The four lowest ²S levels of Ar¹⁵⁺, by Lehmann's method

Ar¹⁵⁺ has three electrons around a clamped point nucleus of charge Z = 18. In the continuum, H = Σᵢ(pᵢ²/2 − 18/rᵢ) + Σᵢ<ⱼ 1/rᵢⱼ hartree. The sector ²S has spin 1/2, L = 0 and even parity, with multiplets at E₁ ≤ E₂ ≤ …. Enclose E₁, E₂, E₃ and E₄.

Bounds and ranges are rounded outwards (lower ends down, upper ends up), with c and η rounded up. Gaps and the last table's ranges come from the printed numbers.

For a large nuclear charge Z, first-order perturbation theory gives:
order as Z → ∞ | configuration | energy | at Z = 18
1 | 1s²2s | −(9/8)Z² + 1.0228Z | −346.09
2 | 1s²3s | −(19/18)Z² + 0.8182Z | −327.27
3 | 1s²4s | −(33/32)Z² + 0.7379Z | −320.84
4 | 1s²5s | −(51/50)Z² + 0.6989Z | −317.90
5 | 1s²6s | −(73/72)Z² + 0.6770Z | −316.31

Lehmann's method needs a proved count of the ²S levels below some ρ. Bazley's inequality 1/r₁₂ ≥ P(P r₁₂ P)⁻¹P gives solvable Hamiltonians below H, where P projects on pairs from a set of hydrogenic and compact Slater-type orbitals. All omitted orbitals of each l are lowered to the first of them (marked ≥) and feel no repulsion, so the lowest state that uses one is infinitely degenerate, and caps every bound.
orbitals | states | cap (core + omitted orbitals) | E₁ ≥ | E₂ ≥ | E₃ ≥ | E₄ ≥ | E₅ ≥
no repulsion | – | – | −364.5 | −342 | −334.125 | −330.48 | −328.5
1s–6s | 70 | ¹S + ≥7s at −318.718 | −349.787 | −330.447 | −323.816 | −320.780 | −319.153
1s–6s + 2 compact | 119 | ¹S + ≥7s at −316.942 | −347.706 | −328.572 | −322.005 | −318.992 | −317.374
1s–7s + 5 compact | 289 | ¹S + ≥8s at −315.814 | −347.155 | −328.120 | −321.599 | −318.604 | −316.985
1s–7s + 25 compact | 2974 | ¹S + ≥8s at −315.584 | −346.667 | −327.746 | −321.264 | −318.302 | −316.710
1s–10s + 25 compact | 3954 | ¹S + ≥11s at −314.391 | −346.670 | −327.747 | −321.261 | −318.292 | −316.690

From above, 600 Gaussians exp(−Σ aᵢⱼ rᵢ·rⱼ), projected on ²S, give E₁ ≤ −346.498707, E₂ ≤ −327.57674, E₃ ≤ −321.09237 and E₄ ≤ −318.1210. E₁ and E₂ are at least 18 apart; E₂ and E₃ are at least 6.3 apart; E₃ and E₄ are at least 2.8 apart; E₄ and E₅ are at least 1.4 apart. So exactly four levels lie below ρ = −316.690.

If (H − x)(H − ρ)/(H + c) is negative on a j-dimensional trial space, with H + c > 0, at least j levels lie between x and ρ. For normalized Ritz vectors ψᵢ with values Uᵢ, the inverse is needed only on Rᵢ = (H − Uᵢ)ψᵢ, and only from above (Goerisch). Split H into kinetic and potential energy, T + V. In this sector H ≥ −346.667, so a dilation gives 0.77T + V ≥ −346.667/0.77. Hence H + c ≥ 0.23(T + 40) for c = 460 ≥ 0.23 × 40 + 346.667/0.77. Heat kernels then give a matrix η ≥ ⟨Rᵢ,(T + 40)⁻¹Rⱼ⟩. As (ρ + c)/0.23 ≤ 624, level i loses about 624ηᵢᵢ/(ρ − Uᵢ) while that is well below the spacings. Otherwise a higher vector's loss can drag down the levels beneath it. The proved bounds solve the whole 4×4 problem, in ball arithmetic.
25 Gaussians (1.3 s):
  U₁ = −346.096, ‖R₁‖² = 14900, η₁₁ = 0.419, proved E₁ ≥ −420.6
  U₂ = −327.192, ‖R₂‖² = 15900, η₂₂ = 0.460, proved E₂ ≥ −375.7
  U₃ = −320.594, ‖R₃‖² = 25700, η₃₃ = 0.576, proved E₃ ≥ −354.4
  U₄ = −317.648, ‖R₄‖² = 26200, η₄₄ = 0.570, proved E₄ ≥ −349.8
80 Gaussians (4.1 s):
  U₁ = −346.488, ‖R₁‖² = 4800, loss ≈ 624 × 0.0103/29.8 = 0.22, proved E₁ ≥ −346.703
  U₂ = −327.568, ‖R₂‖² = 4630, loss ≈ 624 × 0.00927/10.9 = 0.53, proved E₂ ≥ −328.103
  U₃ = −321.083, ‖R₃‖² = 4550, loss ≈ 624 × 0.00827/4.39 = 1.2, proved E₃ ≥ −322.29
  U₄ = −318.113, ‖R₄‖² = 4520, loss ≈ 624 × 0.00791/1.42 = 3.5, proved E₄ ≥ −321.45
250 Gaussians (23 s):
  U₁ = −346.49846, ‖R₁‖² = 526, loss ≈ 624 × 2.94×10⁻⁴/29.8 = 0.0062, proved E₁ ≥ −346.50461
  U₂ = −327.5765, ‖R₂‖² = 518, loss ≈ 624 × 2.78×10⁻⁴/10.9 = 0.016, proved E₂ ≥ −327.5925
  U₃ = −321.0921, ‖R₃‖² = 925, loss ≈ 624 × 2.66×10⁻⁴/4.40 = 0.038, proved E₃ ≥ −321.1299
  U₄ = −318.120, ‖R₄‖² = 993, loss ≈ 624 × 2.93×10⁻⁴/1.43 = 0.13, proved E₄ ≥ −318.248
600 Gaussians (130 s):
  U₁ = −346.498707, ‖R₁‖² = 272, loss ≈ 624 × 2.15×10⁻⁵/29.8 = 4.5×10⁻⁴, proved E₁ ≥ −346.499156
  U₂ = −327.57674, ‖R₂‖² = 264, loss ≈ 624 × 2.88×10⁻⁵/10.9 = 0.0016, proved E₂ ≥ −327.57840
  U₃ = −321.09237, ‖R₃‖² = 258, loss ≈ 624 × 4.29×10⁻⁵/4.40 = 0.0061, proved E₃ ≥ −321.09846
  U₄ = −318.1210, ‖R₄‖² = 270, loss ≈ 624 × 6.86×10⁻⁵/1.43 = 0.030, proved E₄ ≥ −318.1510

Lower bounds with 600 Gaussians, and gaps relative to binding energies of about 33.6, 14.7, 8.19 and 5.21:
method | E₁ | E₂ | E₃ | E₄
comparison Hamiltonian | −346.667 (0.50%) | −327.746 (1.2%) | −321.261 (2.1%) | −318.292 (3.3%)
Lehmann without the weight 1/(H + c) | −507 (478%) | −379.8 (355%) | −355.8 (424%) | −351.6 (643%)
one vector, ρ = the next comparison level | −346.499360 (0.0019%) | −327.57950 (0.019%) | −321.10182 (0.12%) | −318.1510 (0.58%)
one vector, ρ = the bound just proved for the level above | −346.499355 (0.0019%) | −327.57943 (0.018%) | −321.10138 (0.11%) | −318.1510 (0.58%)
all four vectors together | −346.499156 (0.0013%) | −327.57840 (0.011%) | −321.09846 (0.074%) | −318.1510 (0.58%)
For E₁, moving ρ from −327.746 to −316.690 by including the higher vectors narrows the gap by a factor of 1.5.

The ²S continuum starts at the lowest ¹S level of Ar¹⁶⁺, which a separate calculation puts in [−312.90723, −312.90718]. The best enclosures follow, with each binding energy also written as 128/ν². The last two columns are the trial states', and uncertified.
i | Eᵢ | Eᵢ − E₁ | binding | ν | ⟨Σrᵢ⟩ | repulsion
1 | [−346.499156, −346.498707] | 0 | [33.59147, 33.59198] | [1.952033, 1.952048] | 0.529 | 17.59
2 | [−327.57840, −327.57674] | [18.9203, 18.9225] | [14.6695, 14.6713] | [2.95372, 2.95392] | 0.989 | 14.12
3 | [−321.09846, −321.09237] | [25.4002, 25.4068] | [8.1851, 8.1913] | [3.9530, 3.9546] | 1.64 | 12.78
4 | [−318.1510, −318.1210] | [28.347, 28.379] | [5.213, 5.244] | [4.940, 4.956] | 2.47 | 12.14